The form factor and mean inverse radius of a quark pair in the Cornell potential, for l = 3

One particle moves in the 3D continuum with H = −½∇² + V, where V = −3/r + r. Its lowest state with angular momentum l = 3 is ψ, with energy E₀. Enclose the form factor F = ⟨sin(qr)/(qr)⟩ at q = 1/2 and the mean inverse radius ⟨1/r⟩, using trial functions that are r³ exp(−κr) times a polynomial of n terms. Bounds are rounded outwards. Widths are taken from the printed bounds; other table entries, intermediate steps and diagnostics use unrounded values.

The bound τ is rounded up, except where it multiplies another number. The table's energies E are rounded up too.

As r is convex in 1/r, it lies above its tangent at r = 5/2, 5 − 25/(4r). So V ≥ 5 − 37/(4r), and the second l = 3 level is at least β = 5 − (37/4)²/50 = 2631/800 ≈ 3.288.

Take the radial trial function φ = g = r³ exp(−7r/4). Averages over the density g²r² are [rᵏ] = (k + 8)!/(40320×(7/2)ᵏ). Hφ = hg, with h = 4/r − 49/32 + r. So E = [h] = 7/4 − 49/32 + 18/7 = 625/224 ≈ 2.7902, and [h²] = 7/2 − 343/64 + 10593/1024 − 63/8 + 360/49 = 399265/50176 ≈ 7.95729, which before rounding leaves the variance σ² ≈ 0.17219. By Temple and Eckart, φ's angle to ψ has tan θ ≤ τ = σ/(β − E) = 0.41496/0.49857 ≈ 0.83231.

Expanding ⟨ψ|A|φ⟩ about either state shows that their means differ by at most τ(Δ + Δ_ψ), where Δ and Δ_ψ are the standard deviations of A in φ and ψ. For A = sin(r/2)/(r/2), φ has ⟨A⟩ ≈ 0.7317 and ⟨A²⟩ ≈ 0.55997, so Δ = 0.1568. The gap limits ψ's spread: Aψ's excited part has the energy ½⟨A′²⟩, so Δ_ψ² ≤ ⟨A′²⟩/(2(β − E)) ≤ 0.2504², as |A′| ≤ 1/4. So ⟨A⟩ ≤ 0.7317 + 0.8323×(0.1568 + 0.2504) ≈ 1.071, and likewise ⟨A⟩ ≥ 0.392. Trivially, also ⟨A⟩ ≤ 1.

For A = 1/r, φ has ⟨A⟩ = 7/16 = 0.4375 and ⟨A²⟩ = 7/32, so Δ = 0.1654. For l = 3, the kinetic energy T obeys T/2 − 3/r ≥ −9/16, so T ≤ 2(H + 9/16), and Hardy's 1/r² ≤ 8T/49 gives Δ_ψ² ≤ 1.095 − ⟨A⟩² ≤ 1.040², with the lower bound found next. So ⟨A⟩ ≤ 0.4375 + 0.8323×(0.1654 + 1.040) ≈ 1.441. From below, A ≥ 0 is enough (Weinhold): ⟨A⟩ ≥ ⟨ψ|A|φ⟩²/0.4375 ≥ (0.4375 − 0.8323×0.1654)²/(0.4375(1 + τ²)) ≈ 0.1214.

Each row takes the round κ with the least τ, in a range set by a numerical estimate of ⟨r⟩, with round coefficients up to n = 2 and Ritz vectors beyond, all evaluated in exact rationals. The times leave out the search:
n | κ | ms | E | σ | τ | F in φ | in ψ | ⟨1/r⟩ in φ | in ψ
1 | 7/4 | 0.3 | 2.79018 | 0.415 | 0.833 | 0.7317 | [0.39, 1.00] | 0.4375 | [0.12, 1.45]
2 | 7/3 | 0.7 | 2.71130 | 0.177 | 0.307 | 0.7753 | [0.666, 0.885] | 0.4713 | [0.346, 0.819]
3 | 2 | 0.9 | 2.70019 | 0.111 | 0.189 | 0.7844 | [0.720, 0.849] | 0.4751 | [0.405, 0.683]
4 | 5/2 | 2 | 2.69715 | 0.0496 | 0.0839 | 0.7879 | [0.759, 0.817] | 0.4770 | [0.449, 0.568]
6 | 5/2 | 2 | 2.69693 | 0.00772 | 0.0131 | 0.7880 | [0.7836, 0.7924] | 0.4769 | [0.472, 0.491]
8 | 11/3 | 3 | 2.69692 | 0.00120 | 0.00204 | 0.7881 | [0.7873, 0.7888] | 0.4769 | [0.4763, 0.4791]
12 | 4 | 6 | 2.69692 | 1.96×10⁻⁵ | 3.31×10⁻⁵ | 0.788052 | [0.788040, 0.788063] | 0.476921 | [0.476910, 0.476956]

The last intervals are 0.0029% and 0.0096% of their middles wide. Finite differences (uncertified) give F = 0.7881 and ⟨1/r⟩ = 0.4769, and the rest of the spectrum from 3.89, so β keeps 50% of the gap. The worked φ's true tan θ is 0.25, against 0.84. For F, the true Δ_ψ is 0.105, against the last row's bound of 0.230.